Weighted clusters for the spin-1/2 Heisenberg model on a modulated diamond lattice, J = (0.3, 0.6, 0.5, −1)

Spins 1/2 sit on an infinite diamond lattice with a periodic pattern of couplings. Its 3D cell has four sites (A1 to A4), and A4(0,0,−1) is A4 shifted by (0,0,−1) cells. Each cell's eight bonds form four symmetry classes:
class 1, J₁ = 0.3: A1–A2, A3–A4 (making dimers)
class 2, J₂ = 0.6: A1–A3, A2–A4(0,0,−1) (making dimers)
class 3, J₃ = 0.5: A1–A2(0,−1,0), A3–A4(0,−1,0) (making dimers)
class 4, J₄ = −1: A1–A2(−1,0,0), A3–A4(1,−1,0) (making dimers)
H = Σ J Sᵢ·Sⱼ counts each bond once, with ħ = 1. Bound the ground-state energy per site, e.

Bounds are rounded outwards (lower ones down, upper ones up). Unless stated otherwise, gaps and percentages come from the printed numbers.

Let c₁, c₂, c₃, c₄ be the means of ⟨S·S⟩ over each class. Then e = 0.15 c₁ + 0.3 c₂ + 0.25 c₃ − 0.5 c₄. Adding angular momenta shows −c₄ ≥ −1/4 on a bond, c₁ + c₂ ≥ −1 on a two-arm star (A1, A2, A3), c₂ + c₃ ≥ −1 on a two-arm star (A1, A3, A2(0,−1,0)) and c₁ + c₂ + c₃ ≥ −5/4 on a three-arm star (A1, A2, A3, A2(0,−1,0)). Multiplying by 0.5, 0.05, 0.15 and 0.1 and summing gives e ≥ −0.4500.

Any state bounds e from above. These repeat a unit along the given cell vectors, perhaps with commuting or disjoint gates on top, so that interval arithmetic can evaluate them on the infinite lattice.
optimized unit | repeated by | e ≤
eight unentangled spins | (2,−1,0) (0,1,0) (0,0,1) | −0.3 + 10⁻⁶
eight spins with 16 commuting gates exp(−iθSᶻSᶻ), one a bond, in local axes | (2,−1,0) (0,1,0) (0,0,1) | −0.3436
one 16-site cluster | (2,−1,0) (0,2,0) (0,1,1) | −0.3374
one 16-site cluster joined by four 4-site gates | (2,0,0) (0,2,0) (0,0,1) | −0.3453

For Anderson's cluster bound, spread one cell's total couplings, 0.6 for c₁, 1.2 for c₂, 1 for c₃ and −2 for c₄, over the matching terms in a cluster, to make an operator W. Averaged over its symmetry copies, ⟨W⟩ = 4e in the ground state, so e ≥ λ/4 for its lowest eigenvalue λ. The weights can be tuned, and other terms added with weights that cancel over equivalent places, since neither changes that average. These are five of 46 clusters tried with tuned weights, each the best trade-off of bound and simplicity in its size range, except V, picked as a weaker contrast:
I, a hexagon with one of its twelve neighbours: A1, A2, A1(1,0,0), A3(1,0,0), A4(1,−1,0), A3, A2(0,−1,0)
II, a class-4 bond with its six neighbours: A1, A2(−1,0,0), A2(0,−1,0), A1(−1,1,0), A2, A1(−1,0,0), A3, A4(−1,0,−1)
III, a class-4 bond with its six neighbours and two further sites: A1, A2(−1,0,0), A2(0,−1,0), A1(−1,1,0), A2, A1(−1,0,0), A3, A4(−1,0,−1), A3(−1,1,0), A4(0,−1,−1)
IV, a class-4 bond with its six neighbours and four further sites: A1, A2(−1,0,0), A2(0,−1,0), A1(−1,1,0), A2, A1(−1,0,0), A3, A4(−1,0,−1), A1(0,−1,0), A2(−1,1,0), A3(−1,1,0), A4(0,−1,−1)
V, a class-3 bond with its six neighbours and four further sites: A1, A2(0,−1,0), A2(−1,0,0), A1(1,−1,0), A2, A1(0,−1,0), A3, A4(0,−1,−1), A1(−1,0,0), A2(1,−1,0), A1(1,0,0), A2(−1,−1,0)

The table has certified lower bounds on e, with the number of free weights in brackets. The gap is from a row's best bound to the best trial state's energy, relative to that energy's magnitude, 0.3453.
cluster | sites | bonds by class | equal weights | tuned weights | added pair terms | added four-site terms | gap | seconds
I | 7 | 1+2+2+2 | −0.4106 | −0.4055 (3) | −0.4032 (6) | −0.4032 (9) | 17% | 0.1
II | 8 | 2+2+2+1 | −0.3857 | none free | −0.3854 (1) | none free | 12% | 0.1
III | 10 | 2+4+2+1 | −0.3980 | −0.3836 (1) | −0.3826 (4) | none free | 11% | 0.2
IV | 12 | 4+4+2+1 | −0.3906 | −0.3836 (2) | −0.3820 (9) | not run | 11% | 0.7
V | 12 | 4+2+3+4 | −0.4477 | −0.3992 (3) | −0.3906 (8) | not run | 13% | 0.5
On IV, tuned weights close 15% of the gap from −0.3906 and added pair terms 3.5%. The 10 sites of III beat the 12 of V by 0.008.

Number the sites of III from 1 to 10. Each row's terms share its weight evenly.
for | terms | equal weight | mean in a ground state of that W | tuned weight
c₁ | 1–5, 2–6 | 0.6 | −0.375 | 0.6
c₂ | 1–7, 2–8 | 0.6 | −0.375 | 1.1
c₂ | 3–10, 4–9 | 0.6 | −0.601 | 0.1
c₃ | 1–3, 2–4 | 1 | −0.322 | 1
c₄ | 1–2 | −2 | 0.230 | −2
Equal weights let c₂ be −0.601 on 3–10 but −0.375 on the equivalent 1–7. Tuning gives these two terms the weights 0.050 and 0.55, and both means become −0.441 in a mixture of the tuned W's lowest states. For total Sᶻ = 0, 1, 2, 3, 4, W's lowest levels are −1.5348, −1.5348, −1.5109, −1.4769, −0.7189, and no other sector goes below the least of them. With these rounded weights, interval Cholesky factorization proves W ≥ −1.5348, so e ≥ −0.3837. The table's −0.3836 comes from a separate certificate, with the weights tuned to seven decimals.

That optimum still tells apart operators that the lattice makes equivalent. Added terms equalize the sets (a), (b) and (c) in turn.
set | added terms | mean just before its turn | weight
(a) | S·S on 1–10, 2–9 | 0.240 | −0.491
(a) | S·S on 3–7, 4–8 | 0.244 | 0.491
(b) | S·S on 1–6, 2–5 | −0.234 | 0.079
(b) | S·S on 7–9, 8–10 | −0.281 | −0.079
(c) | S·S on 3–8, 4–7 | 0.219 | −0.235
(c) | S·S on 5–8, 6–7 | 0.229 | 0.235
The five earlier weights are now 0.6, 1.078, 0.122, 1, −2. With this rounding, W ≥ −1.5303, so e ≥ −0.3826, a gain of 0.0011. With unrounded weights, the three steps bring 38%, 24% and 37% of the gain (99% in all, owing to rounding).

The best lower bound is the table's entry for IV with added pair terms, whose certificate isn't printed. So −0.3820 ≤ e ≤ −0.3453, which is 0.0453 to 0.0820 below the unentangled state's −0.3. Quantum Monte Carlo on 1024 sites at temperature 1/40 gives an uncertified −0.3526 ± 0.0001, 80% of the way from the lower bound to the upper.
uncertified mean | optimum of cluster IV | best trial state | difference × coefficient in e
c₁ | −0.2959 | −0.2359 | 0.0090
c₂ | −0.4351 | −0.3955 | 0.0119
c₃ | −0.3829 | −0.3431 | 0.0100
c₄ | 0.2227 | 0.2111 | 0.0058
The last column adds up to 0.0367, which is cluster IV's gap.

Retuning cluster IV, without added terms, at other values of J₂ gives these bounds, beside its uncertified means:
J₂ | e ≥ | c₁ | c₂ | c₃ | c₄
0 | −0.2934 | −0.32 | 0.00 | −0.53 | 0.23
0.2 | −0.3117 | −0.32 | −0.26 | −0.49 | 0.23
0.4 | −0.3432 | −0.31 | −0.36 | −0.44 | 0.23
0.8 | −0.4313 | −0.26 | −0.51 | −0.33 | 0.21
1 | −0.4853 | −0.22 | −0.57 | −0.28 | 0.20
1.4 | −0.6070 | −0.15 | −0.64 | −0.20 | 0.17
Used as a trial state at another J₂, the original ground state has energy e + (0.5 c₂)(J₂ − 0.6), which can't be below that row's bound. Since e ≤ −0.3453, J₂ = 1.4 gives c₂ ≥ (−0.6070 + 0.3453)/0.4 ≥ −0.655 and J₂ = 0 gives c₂ ≤ (−0.2934 + 0.3453)/(−0.3) ≤ −0.173.